Density-matrix bounds for SBr as its bond stretches, (9e, 6o)

The bond length is set to r = 1.8, 2.14, 2.6, 3.1, 3.6, 4.3 and 5.4 Å. At each point H is the Coulomb Hamiltonian of 9 electrons in the 6 natural orbitals of a ²B₂ CASSCF/cc-pVDZ solution, with 21 inner orbitals (12 a₁, 1 a₂, 4 b₁, 4 b₂) kept full. This finite model is defined by its integrals in double precision, and its lower bounds say nothing about the continuum.

Orbitals at 2.14 Å (C2v labels; main atomic weights):
1 (b₁): π; Br 4p 70%, S 3p 29%
2 (b₁): π*; S 3p 71%, Br 4p 29%
3 (b₂): π; Br 4p 88%, S 3p 12%
4 (a₁): σ; Br 4p 55%, S 3p 42%
5 (b₂): π*; S 3p 88%, Br 4p 12%
6 (a₁): σ*; S 3p 49%, Br 4p 40%

E(r) is H's lowest doublet eigenvalue, in millihartree (mEh) from −2969.886 hartree. The correlation energy will mean its depth below Φ, the high-spin determinant of these orbitals with most weight in that state. How do the lower bounds hold up along this path, and what do they prove about its shape?

Energy bounds are rounded outwards (lower ones down, upper ones up). The gaps and percentages that follow come from the printed numbers, and are rounded up where marked ≤.

⟨H⟩ is linear in the one- and two-electron density matrices (the moments), so its minimum under conditions that every state obeys is a lower bound, here certified in interval arithmetic. The minimizing moments are called the optimum. With annihilators a, occupations n = a†a and their total N, ⟨B†B⟩ ≥ 0 for any linear combination B of monomials aa (D), a†a† (Q) or a†a (G). For aaa (T1) or a†aa (T2), the three-electron terms cancel in ⟨B†B + BB†⟩ ≥ 0. With S_z = S = 1/2, the sum rules are ⟨X(N↑ − 5)⟩ = ⟨X(N↓ − 4)⟩ = ⟨XS₊⟩ = 0 for X = 1 or a†a.

Full CI gives the trial state Ψ (²B₂), which is numerically exact, so the gaps below are the lower bounds' own slack.
r | natural occupations | weight of Φ | correlation energy | E ≤
1.8 Å | 2.00 2.00 1.99 1.98 1.01 0.02 | 0.99 | 16.5 | 60.786
2.14 Å | 2.00 2.00 1.99 1.95 1.01 0.05 | 0.97 | 24.7 | −24.979
2.6 Å | 2.00 2.00 1.99 1.84 1.01 0.17 | 0.91 | 42.4 | −7.615
3.1 Å | 2.00 2.00 1.99 1.54 1.00 0.47 | 0.72 | 80.0 | 18.093
3.6 Å | 2.00 1.99 1.99 1.26 1.00 0.76 | 0.52 | 125 | 26.317
4.3 Å | 2.00 1.99 1.99 1.09 1.00 0.93 | 0.41 | 168 | 28.200
5.4 Å | 2.00 2.00 2.00 1.01 1.00 0.99 | 0.38 | 198 | 28.351
At 3.6 Å, 4.3 Å and 5.4 Å, Φ is a poor reference. It may lie well above the Hartree–Fock determinant, which would make the relative gaps there look smaller.

Lower bounds, with each gap as a share of the correlation energy:
r | DQ | DQG | DQG+T1 | DQG+T1+T2
1.8 Å | 42.04 (114%) | 60.609 (1.1%) | 60.666 (0.73%) | 60.785 (≤ 0.0061%)
2.14 Å | −55.5 (124%) | −25.388 (1.7%) | −25.284 (1.2%) | −24.980 (≤ 0.0041%)
2.6 Å | −57.2 (117%) | −8.252 (1.5%) | −8.070 (1.1%) | −7.616 (≤ 0.0024%)
3.1 Å | −56.1 (93%) | 17.718 (0.47%) | 17.758 (0.42%) | 18.092 (≤ 0.0013%)
3.6 Å | −66.8 (74%) | 26.190 (0.10%) | 26.193 (0.099%) | 26.316 (≤ 0.00080%)
4.3 Å | −77.1 (63%) | 28.190 (0.0060%) | 28.190 (0.0060%) | 28.199 (≤ 0.00060%)
5.4 Å | −88.6 (59%) | 28.350 (≤ 0.00051%) | 28.350 (≤ 0.00051%) | 28.350 (≤ 0.00051%)
mean seconds | 0.07 | 0.1 | 0.2 | 1.1

Next is the DQG optimum, uncertified. An eigenvalue is the least value of a condition's mean square over B with coefficients of norm 1 (– if above −10⁻⁵). Points where its gap is at most 0.002 mEh are left out. At 4.3 Å and 5.4 Å another doublet is so close that the optimum may resemble a mixture of states.
r | DQG gap | largest difference from Ψ's occupations | T1 eigenvalue | T2 eigenvalue | gap closed by T1
1.8 Å | 0.177 | 0.0023 | −0.00039 | −0.00078 | 32%
2.14 Å | 0.409 | 0.022 | −0.00092 | −0.0020 | 25%
2.6 Å | 0.637 | 0.094 | −0.0046 | −0.0091 | 29%
3.1 Å | 0.375 | 0.025 | −0.0040 | −0.0083 | 11%
3.6 Å | 0.127 | 0.012 | −0.0014 | −0.0035 | 2.4%
4.3 Å | 0.010 | 0.0019 | −0.00007 | −0.0016 | 0%

At 2.14 Å, Ψ has the leading weights |222210⟩ 0.970, |222012⟩ 0.016, |221121⟩ 0.011 (digits are occupations of that point's natural orbitals, in order). The DQG optimum violates T2, for example on orbitals 2 [π*], 4 [σ], 5 [π*] and 6 [σ*]. Take B₁ = a†₆↑a₄↓a₂↓, B₂ = a†₂↑a₆↓a₄↓ and B₃ = a†₅↑a₅↓a₂↓, with {B₂†, B₃} = 0 (braces are anticommutators).
rounded mean of | Ψ | DQG
{B₁†, B₁} = n₂↓n₄↓(1−n₆↑) + (1−n₂↓)(1−n₄↓)n₆↑ = n₆↑ + n₂↓n₄↓ − n₂↓n₆↑ − n₄↓n₆↑ | 0.9696 | 0.9500
{B₂†, B₂} = (1−n₂↑)n₄↓n₆↓ + n₂↑(1−n₄↓)(1−n₆↓) | 0.0022 | 0.0014
{B₃†, B₃} = n₂↓(1−n₅↑)n₅↓ + (1−n₂↓)n₅↑(1−n₅↓) | 0.0020 | 0.0013
{B₁†, B₂} = [n₄↓ + (1−n₄↓)]a†₂↑a†₂↓a₆↓a₆↑ = a†₂↑a†₂↓a₆↓a₆↑ | −0.0309 | −0.0346
{B₁†, B₃} = −[n₂↓ + (1−n₂↓)]a†₄↓a†₅↑a₆↑a₅↓ = −a†₄↓a†₅↑a₆↑a₅↓ | 0.0317 | 0.0307
For B = B₁ + 11B₂ − 10B₃, the last column gives ⟨B†B + BB†⟩ = 0.9500 + 121×0.0014 + 100×0.0013 − 22×0.0346 − 20×0.0307 = −0.1258, against 0.1220 in Ψ. Alone, this 3×3 block gives E ≥ −25.338, closing 12% of the gap.

That optimum also violates T1, for example on orbitals 2 [π*], 3 [π], 4 [σ] and 6 [σ*]. Take B₁ = a₄↓a₃↓a₃↑, B₂ = a₄↓a₂↓a₂↑ and B₃ = a₆↓a₆↑a₄↓.
rounded mean of | Ψ | DQG
{B₁†, B₁} = n₃↑n₃↓n₄↓ + (1−n₃↑)(1−n₃↓)(1−n₄↓) = 1 − n₃↑ − n₃↓ − n₄↓ + n₃↑n₃↓ + n₃↑n₄↓ + n₃↓n₄↓ | 0.9712 | 0.9703
{B₂†, B₂} = n₂↑n₂↓n₄↓ + (1−n₂↑)(1−n₂↓)(1−n₄↓) | 0.9767 | 0.9573
{B₃†, B₃} = n₄↓n₆↑n₆↓ + (1−n₄↓)(1−n₆↑)(1−n₆↓) | 0.0017 | 0.0013
{B₁†, B₂} = [n₄↓ + (1−n₄↓)]a†₃↑a†₃↓a₂↓a₂↑ = a†₃↑a†₃↓a₂↓a₂↑ | 0.0007 | 0.0008
{B₁†, B₃} = [n₄↓ + (1−n₄↓)]a†₃↑a†₃↓a₆↓a₆↑ = a†₃↑a†₃↓a₆↓a₆↑ | −0.0205 | −0.0207
{B₂†, B₃} = [n₄↓ + (1−n₄↓)]a†₂↑a†₂↓a₆↓a₆↑ = a†₂↑a†₂↓a₆↓a₆↑ | −0.0309 | −0.0346
For B = B₁ + B₂ + 30B₃, the last column gives ⟨B†B + BB†⟩ = 0.9703 + 0.9573 + 900×0.0013 + 2×0.0008 − 60×0.0207 − 60×0.0346 = −0.2188, against 0.3953 in Ψ. Alone, this 3×3 block gives E ≥ −25.375, closing 3.2% of the gap.

At 2.6 Å, where the DQG gap is largest in mEh, Ψ has the leading weights |222210⟩ 0.905, |222012⟩ 0.066, |222111⟩ 0.015. The DQG optimum violates T2, for example on orbitals 4 [σ], 5 [S 3pπ] and 6 [σ*]. Take B₁ = a†₅↑a₆↓a₅↓ and B₂ = a†₆↑a₆↓a₄↓.
rounded mean of | Ψ | DQG
{B₁†, B₁} = (1−n₅↑)n₅↓n₆↓ + n₅↑(1−n₅↓)(1−n₆↓) = n₅↑ − n₅↑n₅↓ − n₅↑n₆↓ + n₅↓n₆↓ | 0.908 | 0.825
{B₂†, B₂} = n₄↓(1−n₆↑)n₆↓ + (1−n₄↓)n₆↑(1−n₆↓) | 0.010 | 0.005
{B₁†, B₂} = −[n₆↓ + (1−n₆↓)]a†₅↓a†₆↑a₅↑a₄↓ = −a†₅↓a†₆↑a₅↑a₄↓ | −0.095 | −0.083
In the last column the cross term's size exceeds the Cauchy–Schwarz limit √(0.825×0.005) = 0.064. For B = B₁ + 8B₂, ⟨B†B + BB†⟩ = 0.825 + 64×0.005 − 16×0.083 = −0.183, against 0.028 in Ψ. Alone, this 2×2 block gives E ≥ −8.161, closing 14% of the gap.

That optimum also violates T1, for example on orbitals 2 [π*], 4 [σ] and 6 [σ*]. Take B₁ = a₄↓a₂↓a₂↑ and B₂ = a₆↓a₆↑a₄↓.
rounded mean of | Ψ | DQG
{B₁†, B₁} = n₂↑n₂↓n₄↓ + (1−n₂↑)(1−n₂↓)(1−n₄↓) = 1 − n₂↑ − n₂↓ − n₄↓ + n₂↑n₂↓ + n₂↑n₄↓ + n₂↓n₄↓ | 0.9143 | 0.8368
{B₂†, B₂} = n₄↓n₆↑n₆↓ + (1−n₄↓)(1−n₆↑)(1−n₆↓) | 0.0029 | 0.0013
{B₁†, B₂} = [n₄↓ + (1−n₄↓)]a†₂↑a†₂↓a₆↓a₆↑ = a†₂↑a†₂↓a₆↓a₆↑ | −0.0429 | −0.0529
In the last column the cross term's size exceeds the Cauchy–Schwarz limit √(0.8368×0.0013) = 0.0330. For B = B₁ + 11B₂, ⟨B†B + BB†⟩ = 0.8368 + 121×0.0013 − 22×0.0529 = −0.1697, against 0.3214 in Ψ. Alone, this 2×2 block gives E ≥ −8.195, closing 8.9% of the gap.

One point's lower bound and another's upper bound enclose E(5.4 Å) − E(2.14 Å), which the trial energies put at 53.33.
conditions | at least | at most | width over that
DQG | 28.350 − (−24.979) = 53.329 | 28.351 − (−25.388) = 53.739 | 0.77%
DQG+T1 | 28.350 − (−24.979) = 53.329 | 28.351 − (−25.284) = 53.635 | 0.57%
DQG+T1+T2 | 28.350 − (−24.979) = 53.329 | 28.351 − (−24.980) = 53.331 | 0.0038%
DQG proves that 2.14 Å is the lowest of these points in this orbital space, whereas DQ cannot rule out 2.6 Å, 3.1 Å, 3.6 Å, 4.3 Å or 5.4 Å.